Handy–Bessis bounds for the well 0.5x⁴ − x³ − 0.5x

A particle on the whole line has H = p² + V, with V = 0.5x⁴ − x³ − 0.5x and ħ = 2m = 1. Bound the lowest level, E₀.

Bounds, including derived ones, are rounded outwards (lower ones down, upper ones up). Widths come from the printed numbers.

The lowest state has no node, so μₜ = ∫xᵗψ dx are the moments of a positive measure. For a test function h, (H − E)h = R with
  R = −h″ + (0.5x⁴ − x³ − 0.5x − E)h.
At E = E₀, ∫Rψ dx = 0. Taking h = xᵗ gives
  0.5μₜ₊₄ − μₜ₊₃ − 0.5μₜ₊₁ − Eμₜ − t(t − 1)μₜ₋₂ = 0
With μ₀ = 1, in terms of E, μ₁, μ₂ and μ₃,
  μ₄ = 2E + μ₁ + 2μ₃
  μ₅ = 4E + 2μ₁ + 2Eμ₁ + μ₂ + 4μ₃
  μ₆ = 4 + 8E + 4μ₁ + 4Eμ₁ + 2μ₂ + 2Eμ₂ + 9μ₃
  μ₇ = 8 + 18E + 21μ₁ + 8Eμ₁ + 4μ₂ + 4Eμ₂ + 20μ₃ + 2Eμ₃

Their Hankel matrix must be positive. For instance,
  μ₂μ₄ − μ₃² = 2Eμ₂ + μ₁μ₂ + 2μ₂μ₃ − μ₃² ≥ 0
  μ₄μ₆ − μ₅² = 8E + 4μ₁ − 8E²μ₁ − 4Eμ₂ + 4E²μ₂ + 8μ₃ + 2Eμ₃ − 4Eμ₁² − 4E²μ₁² − 2μ₁μ₂ − 2Eμ₁μ₂ + μ₁μ₃ − 8Eμ₁μ₃ − μ₂² − 4μ₂μ₃ + 4Eμ₂μ₃ + 2μ₃² ≥ 0
Where that fails, some h has R > 0, which the integral above forbids at E₀. At E = −1.05,
  h = x⁴ − 5x³ + 12x + 24
  h″ = 12x² − 30x
  R = 0.5x⁸ − 3.5x⁷ + 5x⁶ + 5.5x⁵ + 3.55x⁴ − 29.25x³ − 18x² + 30.6x + 25.2
R is positive, with minimum 0.60 at x ≈ 1.62. As h > 0 too, the local energy E + R/h exceeds E, and E₀ > −1.05 (Barta).
At E = 0.8,
  h = x⁶ − 5x⁵ − 10x⁴ + 60x³ + 70x² − 200x − 200
  h″ = 30x⁴ − 100x³ − 120x² + 360x + 140
  R = 0.5x¹⁰ − 3.5x⁹ + 39.5x⁷ − 23.3x⁶ − 161x⁵ + 48x⁴ + 217x³ + 164x² − 100x + 20
R is positive, with minimum 8.3 at x ≈ 0.214. Here h changes sign at x ≈ −0.961 and 2.35. Kept only where h < 0, so that hR < 0, the test function is a trial state of energy below E, so E₀ < 0.8.
The table has the best bounds found as more moments are used, each with an exactly checked h. Diagonalization guides the search for E. The interval's width is relative to the first excitation energy, E₁ − E₀ ≈ 2.01.

moments up to | matrix size | E₀ | width | seconds
x⁴ | 3 | ≥ −1.7 | — | 0.02
x⁶ | 4 | ≥ −1.7 | — | 0.02
x⁸ | 5 | ≥ −1.0 | — | 0.03
x¹⁰ | 6 | [−0.59, 0.5] | 0.54 | 0.04
x¹² | 7 | [−0.55, −0.03] | 0.26 | 0.04
x¹⁴ | 8 | [−0.30, −0.04] | 0.13 | 0.04
x¹⁶ | 9 | [−0.28, −0.181] | 0.049 | 0.05
x²⁰ | 11 | [−0.2274, −0.211] | 0.0082 | 0.08
x²⁴ | 13 | [−0.2236, −0.2211] | 0.0012 | 0.1
x²⁸ | 15 | [−0.22289, −0.22253] | 1.8×10⁻⁴ | 0.2
x³² | 17 | [−0.222677, −0.222629] | 2.4×10⁻⁵ | 0.2
x⁴⁰ | 21 | [−0.22264515, −0.2226443] | 4.2×10⁻⁷ | 0.4

Any positive factor may multiply both the measure and the test function, which changes the recursion. With moments up to x¹⁶, and factors scaled to the diagonalized state's size:

factor | E₀ | width
exp(−0.06x²) | [−0.251, −0.179] | 0.036
exp(−0.15x²) | [−0.236, −0.186] | 0.025
exp(−0.4x²) | [−0.238, −0.2184] | 0.0098

With the factor exp(−0.4x²),
  R = −h″ + 1.6xh′ + (0.5x⁴ − x³ − 0.64x² − 0.5x + 0.8 − E)h
  0.5μₜ₊₄ − μₜ₊₃ − 0.64μₜ₊₂ − 0.5μₜ₊₁ + [0.8(2t + 1) − E]μₜ − t(t − 1)μₜ₋₂ = 0
At E = −0.8,
  h = x⁴ + 10x³ + 50x² + 30x + 70
  h′ = 4x³ + 30x² + 100x + 30
  h″ = 12x² + 60x + 100
  R = 0.5x⁸ + 4x⁷ + 14.36x⁶ − 41.9x⁵ − 24x⁴ − 50.2x³ + 168.2x² + x + 12
R is positive, with minimum 3.3 at x ≈ 1.71. Also h > 0, so E₀ > −0.8.
At E = −0.05,
  h = x⁶ + x⁵ − 3x⁴ − 10x³ − 14x² − 30x − 32
  h′ = 6x⁵ + 5x⁴ − 12x³ − 30x² − 28x − 30
  h″ = 30x⁴ + 20x³ − 36x² − 60x − 28
  R = 0.5x¹⁰ − 0.5x⁹ − 3.14x⁸ − 3.14x⁷ + 14.87x⁶ + 15.75x⁵ − 23.79x⁴ − 18.3x³ + 14.78x² + 2.5x + 0.8
R is positive, with minimum 0.27 at x ≈ 0.962. Here h changes sign at x ≈ −1.38 and 2.77, so E₀ < −0.05.

moments up to | E₀ with this factor | width | seconds
x⁴ | ≥ −2.9 | — | 0.02
x⁶ | [−0.9, 1.2] | 1.0 | 0.03
x⁸ | [−0.64, 0.5] | 0.57 | 0.03
x¹⁰ | [−0.53, −0.10] | 0.21 | 0.03
x¹² | [−0.29, −0.10] | 0.095 | 0.04
x¹⁴ | [−0.245, −0.184] | 0.030 | 0.05
x¹⁶ | [−0.238, −0.2184] | 0.0098 | 0.06
x²⁰ | [−0.2234, −0.2212] | 0.0011 | 0.09
x²⁴ | [−0.22272, −0.22251] | 1.0×10⁻⁴ | 0.1
x²⁸ | [−0.222661, −0.2226408] | 1.0×10⁻⁵ | 0.2
x³² | [−0.2226457, −0.2226437] | 1.0×10⁻⁶ | 0.2
x⁴⁰ | [−0.22264493, −0.22264490] | 1.5×10⁻⁸ | 0.4

Perturbation theory about the oscillator 0.64x², whose lowest state is exp(−0.4x²), multiplies that state by 1 + h₁ + h₂ + …, with
  h₁ = (4200x − 357x² + 800x³ − 300x⁴)/3840
  h₂ = (−51102000x + 44590185x² − 14626800x³ + 10589199x⁴ − 4531200x⁵ + 1154200x⁶ − 480000x⁷ + 90000x⁸)/29491200
Its partial sums, of the terms as rounded, compare with the best bounds on E₀ as follows.

order | energy term | sum | (sum − nearer bound)/(E₁ − E₀)
0 and 1 | 631/640 ≈ 0.99 | 0.99 | 0.60
2 | ≈ −3.02 | −2.03 | −0.90
3 | ≈ 14.08 | 12.05 | 6.1
4 | ≈ −114.62 | −102.57 | −51

Let E* be the lowest level for V = 0.5x⁴ − 0.5x³ − 0.5x. With test functions exp(−0.4x²) h,
  R = −h″ + 1.6xh′ + (0.5x⁴ − 0.5x³ − 0.64x² − 0.5x + 0.8 − E)h
  0.5μₜ₊₄ − 0.5μₜ₊₃ − 0.64μₜ₊₂ − 0.5μₜ₊₁ + [0.8(2t + 1) − E]μₜ − t(t − 1)μₜ₋₂ = 0
  μ₄ = −1.6 + 2E + μ₁ + 1.28μ₂ + μ₃
  μ₅ = −1.6 + 2E − 3.8μ₁ + 2Eμ₁ + 2.28μ₂ + 2.28μ₃
  μ₆ = (220 + 2850E − 1575μ₁ + 1250Eμ₁ − 2551μ₂ + 1250Eμ₂ + 2850μ₃)/625
At E = 0.4,
  h = x⁶ − 3x⁵ − 10x⁴ + 10x³ + 35x² + 100x + 195
  h′ = 6x⁵ − 15x⁴ − 40x³ + 30x² + 70x + 100
  h″ = 30x⁴ − 60x³ − 120x² + 60x + 70
  R = 0.5x¹⁰ − 2x⁹ − 4.14x⁸ + 11.42x⁷ + 30.4x⁶ + 5.9x⁵ − 77.9x⁴ − 67x³ + 71.2x² + 42.5x + 8
R is positive, with minimum 2.6 at x ≈ −0.246. Also h > 0, so E* > 0.4.
At E = 0.7,
  h = x⁶ + 10x⁵ + 50x⁴ − 30x³ − 70x² − 400x − 730
  h′ = 6x⁵ + 50x⁴ + 200x³ − 90x² − 140x − 400
  h″ = 30x⁴ + 200x³ + 600x² − 180x − 140
  R = 0.5x¹⁰ + 4.5x⁹ + 19.36x⁸ − 46.9x⁷ − 47.3x⁶ − 89.8x⁵ + 189.8x⁴ + 309x³ − 163.8x² − 135x + 67
R is positive, with minimum 5.1 at x ≈ 0.516. Here h changes sign at x ≈ −1.50 and 2.36, so E* < 0.7.
Moments up to x⁴⁰ put E* in [0.54900103, 0.54900104], and E* − E₀ in [0.77164593, 0.77164597].